Completing the square for a quartic potential with a 1/r⁴ core in three dimensions

(a) A particle in three dimensions has H = −∇² + V with V = 4r⁴ + 1/(4r⁴) (ħ²/2m = 1). E₀ is its lowest energy with angular momentum ℓ = 1. Bound E₀ from below by factorizing H, and from above by a trial state.
(b) As in (a), with V = 4r⁴ + 1/r⁴.
(c) As in (a), with V = 4r⁴ + 4/r⁴.

Bounds are rounded outwards (lower ones down, upper ones up). Gaps, and the percentages by which bounds miss, come from the rounded numbers as printed.

(a) Writing ψ = rYf(r), with Y a spherical harmonic, makes f a radial function in 5 dimensions, with ∇²f = f″ + 4f′/r and weight r⁴.

For real W(r), integrating ‖f′ + Wf‖² by parts gives H = A†A + U, with A = d/dr + W and U = V + div W − W², where div W = W′ + 4W/r (it is enough to treat f that vanish near r = 0). As A†A ≥ 0, E₀ ≥ inf U, and a number lies under U if the difference can be written with no negative term.

With W = ar, U = 4r⁴ − a²r² + 5a + 1/(4r⁴), and inf U is largest near a = 2.64. For W = 5r/2,
  div W = 25/2 and W² = 25r²/4
  U = 4r⁴ − 25r²/4 + 25/2 + 1/(4r⁴)
  r⁴(U − 52/5) = 4r⁸ − 25r⁶/4 + 21r⁴/10 + 1/4 = (r² − 7/8)²(4r⁴ + 256r²/343 + 16/49) + 5r⁶/1372 + 67r⁴/3920 ≥ 0
so E₀ ≥ 52/5 = 10.4.

Upper bound. The mean energy of any trial state is at least E₀. Take f = φ = r e^(−15r²/8), so that f′/φ = 1/r − 15r/4. Averaging over the normalized φ², ⟨rⁿ⁺²⟩/⟨rⁿ⟩ = 2(n + 7)/15, so ⟨1/r⁴⟩ = 15/4, ⟨1/r²⟩ = 3/2, ⟨r²⟩ = 14/15 and ⟨r⁴⟩ = 28/25. Then
  kinetic = ⟨225r²/16 − 15/2 + 1/r²⟩ = 105/8 − 15/2 + 3/2 = 57/8
  potential = ⟨4r⁴ + 1/(4r⁴)⟩ = 112/25 + 15/16 = 2167/400
and E₀ ≤ 57/8 + 2167/400 = 5017/400 < 12.543.

So 10.400 ≤ E₀ ≤ 12.543, a gap of 20% of the height above the bottom of the well (10.5). Numerically (uncertified) E₀ ≈ 12.5120. On the same scale the lower bound misses it by 20%, and the upper by 0.30%. In the numerical state, ⟨A†A⟩ makes up 23% of E₀ − 52/5 and ⟨U − 52/5⟩ the other 77%.

(b) With W = ar², U = (4 − a²)r⁴ + 6ar + 1/r⁴, and inf U is largest near a = 2.00. For W = 2r²,
  div W = 12r and W² = 4r⁴
  U = 12r + 1/r⁴
  r⁴(U − 12) = 12r⁵ − 12r⁴ + 1 = (r − 4/5)²(12r³ + 36r²/5 + 96r/25 + 192/125) + 53/3125 ≥ 0
so E₀ ≥ 12.

With W = br + a/r, U = 4r⁴ − b²r² + 5b − 2ab + (3a − a²)/r² + 1/r⁴, and inf U is largest near a = −1.51 and b = 3.69. For W = 11r/3 − 3/(2r),
  div W = 55/3 − 9/(2r²) and W² = 121r²/9 − 11 + 9/(4r²)
  U = 4r⁴ − 121r²/9 + 88/3 − 27/(4r²) + 1/r⁴
  r⁴(U − 667/48) = 4r⁸ − 121r⁶/9 + 247r⁴/16 − 27r²/4 + 1 = (r² − 3/8)²[4(r² − 47/36)² + 145/648] + 5/512 ≥ 0
so E₀ ≥ 667/48 > 13.895.

Upper bound. Take f = φ = r^(11/6) e^(−2r²), so that f′/φ = 11/(6r) − 4r. Averaging over the normalized φ², ⟨rⁿ⁺²⟩/⟨rⁿ⟩ = (3n + 26)/24, so ⟨1/r⁴⟩ = 72/35, ⟨1/r²⟩ = 6/5, ⟨r²⟩ = 13/12 and ⟨r⁴⟩ = 13/9. Then
  kinetic = ⟨16r² − 44/3 + 121/(36r²)⟩ = 52/3 − 44/3 + 121/30 = 67/10
  potential = ⟨4r⁴ + 1/r⁴⟩ = 52/9 + 72/35 = 2468/315
and E₀ ≤ 67/10 + 2468/315 = 9157/630 < 14.535.

So 13.895 ≤ E₀ ≤ 14.535, a gap of 6.1% of the height above the bottom of the well (10.5). Numerically (uncertified) E₀ ≈ 14.5018. On the same scale the lower bounds 12.000 and 13.895 miss it by 24% and 5.8%, and the upper by 0.32%. In the numerical state, and for the last W, ⟨A†A⟩ makes up 11% of E₀ − 667/48 and ⟨U − 667/48⟩ the other 89%.

(c) With W = ar², U = (4 − a²)r⁴ + 6ar + 4/r⁴, and inf U is largest near a = 2.00. For W = 9r²/5,
  div W = 54r/5 and W² = 81r⁴/25
  U = 19r⁴/25 + 54r/5 + 4/r⁴
  r⁴(U − 46/3) = 19r⁸/25 + 54r⁵/5 − 46r⁴/3 + 4 = r(r − 1)²(19r⁵/25 + 38r⁴/25 + 57r³/25 + 346r²/25 + 151r/15 + 472/75) + (63/25)(r − 5/4)² + r/150 + 1/16 ≥ 0
so E₀ ≥ 46/3 > 15.333.

With W = br + a/r, U = 4r⁴ − b²r² + 5b − 2ab + (3a − a²)/r² + 4/r⁴, and inf U is largest near a = −2.99 and b = 4.23. For W = 17r/4 − 3/r,
  div W = 85/4 − 9/r² and W² = 289r²/16 − 51/2 + 9/r²
  U = 4r⁴ − 289r²/16 + 187/4 − 18/r² + 4/r⁴
  r⁴(U − 367/20) = 4r⁸ − 289r⁶/16 + 142r⁴/5 − 18r² + 4 = (r² − 5/3)²[4(r² − 3/5)² + 6r²/125] + 137r⁶/6000 + 2r⁴/225 ≥ 0
so E₀ ≥ 367/20 = 18.35.

Upper bound. Take f = φ = r^(7/2) e^(−7r²/3), so that f′/φ = 7/(2r) − 14r/3. Averaging over the normalized φ², ⟨rⁿ⁺²⟩/⟨rⁿ⟩ = 3(n + 12)/28, so ⟨1/r⁴⟩ = 49/45, ⟨1/r²⟩ = 14/15, ⟨r²⟩ = 9/7 and ⟨r⁴⟩ = 27/14. Then
  kinetic = ⟨196r²/9 − 98/3 + 49/(4r²)⟩ = 28 − 98/3 + 343/30 = 203/30
  potential = ⟨4r⁴ + 4/r⁴⟩ = 54/7 + 196/45 = 3802/315
and E₀ ≤ 203/30 + 3802/315 = 11867/630 < 18.837.

So 18.350 ≤ E₀ ≤ 18.837, a gap of 4.5% of the height above the bottom of the well (10.8). Numerically (uncertified) E₀ ≈ 18.8209. On the same scale the lower bounds 15.333 and 18.350 miss it by 32% and 4.4%, and the upper by 0.15%. In the numerical state, and for the last W, ⟨A†A⟩ makes up 8% of E₀ − 367/20 and ⟨U − 367/20⟩ the other 92%.